Forces and potentials from energy bounds for ¹Σ⁺ and ³Σ⁺ in two electrons on charges 5/2 and 3/4 at R = 3 bohr

Two electrons move in the continuum around fixed point charges: X(1) and X(2) are a distance R apart, where R = 3. In atomic units Ĥ = h₁ + h₂ + 1/r₁₂, with h = −∇²/2 − (5/2)/r_X(1) − (3/4)/r_X(2). Energies omit the Coulomb energy among the centres, (15/8)/3 = 0.625. The point group is C∞v, of whose rotations about the z axis only multiples of 45° are used to sort the states. In each of the sectors ¹Σ⁺ (totally symmetric) and ³Σ⁺, the levels are E₀ ≤ E₁ ≤ …, with each multiplet counted once. What does an enclosure of E₀ prove about the exact state?

Bounds are rounded outwards (lower ones and ρ down, upper ones up), and the factor 2λ + 2c − s is rounded up. Relative widths come from the printed numbers.

Certified lower bounds on the levels of h include −3.377 (1σ), −1.206 (2σ), −0.958 (3σ) and −0.747 (4σ). Their sums bound the levels of Ĥ, as the repulsion is positive. Bazley's projection, 1/r₁₂ ≥ (Q r₁₂ Q)⁻¹ with Q spanned by the pairs of 44 orbitals, restores part of it:

sector | some low configurations without repulsion | Bazley's E₀ ≥ | Bazley's E₁ ≥
¹Σ⁺ | (1σ)² −6.754, 1σ 2σ −4.583, 1σ 3σ −4.335 | −5.418 | −4.133
³Σ⁺ | 1σ 2σ −4.583, 1σ 3σ −4.335, 1σ 4σ −4.124 | −4.158 | −3.879

A normalized ψ of K correlated Gaussians has λ = ⟨Ĥ⟩ and r = (Ĥ − λ)ψ. Even with half its kinetic energy, h is certified to stay above −6.9. So with T the electrons' kinetic energy and any s > 0, Ĥ + c ≥ (T + s)/2 for c = 13.8 + s/2. Given ρ ≤ E₁ and μ ≥ ⟨r|(Ĥ + c)⁻¹|r⟩, the weighted Temple inequality bounds λ − E₀ by ε = μ(ρ + c)/(ρ − λ). Where Bazley's bound on E₀ is closer, ε is the distance to that. The part χ of ψ orthogonal to the exact state lies above ρ and has ⟨χ|Ĥ − E₀|χ⟩ ≤ ε, so ‖χ‖² ≤ b = ε/(ρ − λ) and ⟨χ|T|χ⟩ ≤ τ = 2ε + (2λ + 2c − s)b. By hydrogen's inequality ⟨χ|1/r|χ⟩ ≤ ‖χ‖‖∇χ‖, its 1/r₁₂ is at most √(bτ), and its Σ1/r over both electrons twice that. For an operator A ≥ 0, √⟨A⟩ obeys the triangle inequality, so the exact mean lies between the two values (√⟨ψ|A|ψ⟩ ± √⟨χ|A|χ⟩)², once the larger is divided by 1 − b. Each step is rounded outwards, with μ covering the rounding of λ, and each ± has one more unit in its last digit for the rounding of the root before it.

¹Σ⁺ has ρ = −4.133, s = 5 and c = 16.3. Some smaller bases give:

K | λ | μ | ε | b | τ | √(T in ψ) ± √τ | exact T
16 | −5.3432 | 0.00139 | 0.0140 | 0.0116 | 0.225 | 2.199 ± 0.476 | [2.9, 7.3]
32 | −5.34378 | 0.000122 | 0.00123 | 0.00102 | 0.0198 | 2.199 ± 0.142 | [4.2, 5.5]
64 | −5.3438304 | 7.81×10⁻⁶ | 0.0000785 | 6.49×10⁻⁵ | 0.00126 | 2.1990 ± 0.0356 | [4.68, 5.00]

At K = 128 (8.0 s), λ = −5.34383330 and μ = 5.75×10⁻⁷. Rounding up, ε = 0.00000578, b = 0.00000578/1.21083330 = 4.78×10⁻⁶, τ = 2·0.00000578 + 16.92·4.78×10⁻⁶ = 9.25×10⁻⁵ and √(bτ) = 2.11×10⁻⁵.

A | mean in ψ | its root ± √(bound in χ) | exact mean | relative width
T | 4.835508 | 2.19898 ± 0.00963 | [4.793, 4.878] | 1.8%
1/r₁₂ | 1.254714 | 1.12014 ± 0.00461 | [1.244, 1.266] | 1.8%
Σ1/r_X(1) | 4.371985 | 2.09093 ± 0.00651 | [4.344, 4.400] | 1.3%
Σ1/r_X(2) | 0.672122 | 0.81983 ± 0.00651 | [0.661, 0.683] | 3.3%

³Σ⁺ has ρ = −3.879, s = 5 and c = 16.3. Some smaller bases give:

K | λ | μ | ε | b | τ | √(T in ψ) ± √τ | exact T
32 | −4.1539 | 0.000778 | 0.0041 | 0.0150 | 0.298 | 1.897 ± 0.547 | [1.8, 6.1]
64 | −4.15432 | 6.75×10⁻⁵ | 0.00305 | 0.0111 | 0.221 | 1.897 ± 0.472 | [2.0, 5.7]
128 | −4.154353 | 6.75×10⁻⁶ | 0.000305 | 0.00111 | 0.0221 | 1.897 ± 0.150 | [3.0, 4.2]

At K = 256 (24 s), λ = −4.1543561 and μ = 1.26×10⁻⁶. Rounding up, ε = 0.0000569, b = 0.0000569/0.2753561 = 0.000207, τ = 2·0.0000569 + 19.30·0.000207 = 0.00411 and √(bτ) = 0.000923.

A | mean in ψ | its root ± √(bound in χ) | exact mean | relative width
T | 3.59878 | 1.8970 ± 0.0643 | [3.35, 3.85] | 14%
1/r₁₂ | 0.38248 | 0.6184 ± 0.0305 | [0.345, 0.422] | 20%
Σ1/r_X(1) | 2.91099 | 1.7062 ± 0.0431 | [2.76, 3.07] | 11%
Σ1/r_X(2) | 1.14420 | 1.0697 ± 0.0431 | [1.05, 1.24] | 17%

The total energy E is E₀ ∈ [λ − ε, λ] plus the centres' own 0.625. The virial theorem gives the force on a uniform stretch, −R dE/dR = E + ⟨T⟩:

state | E | E + ⟨T⟩ | dE/dR | the frame tends to
¹Σ⁺ | [−4.7189, −4.7188] | [0.0741, 0.1592] | [−0.054, −0.024] | expand
³Σ⁺ | [−3.5295, −3.5293] | [−0.1795, 0.3207] | [−0.11, 0.06] | undecided

The exact means are ordered as follows.
T: ³Σ⁺ < ¹Σ⁺
1/r₁₂: ³Σ⁺ < ¹Σ⁺
Σ1/r_X(1): ³Σ⁺ < ¹Σ⁺
Σ1/r_X(2): ¹Σ⁺ < ³Σ⁺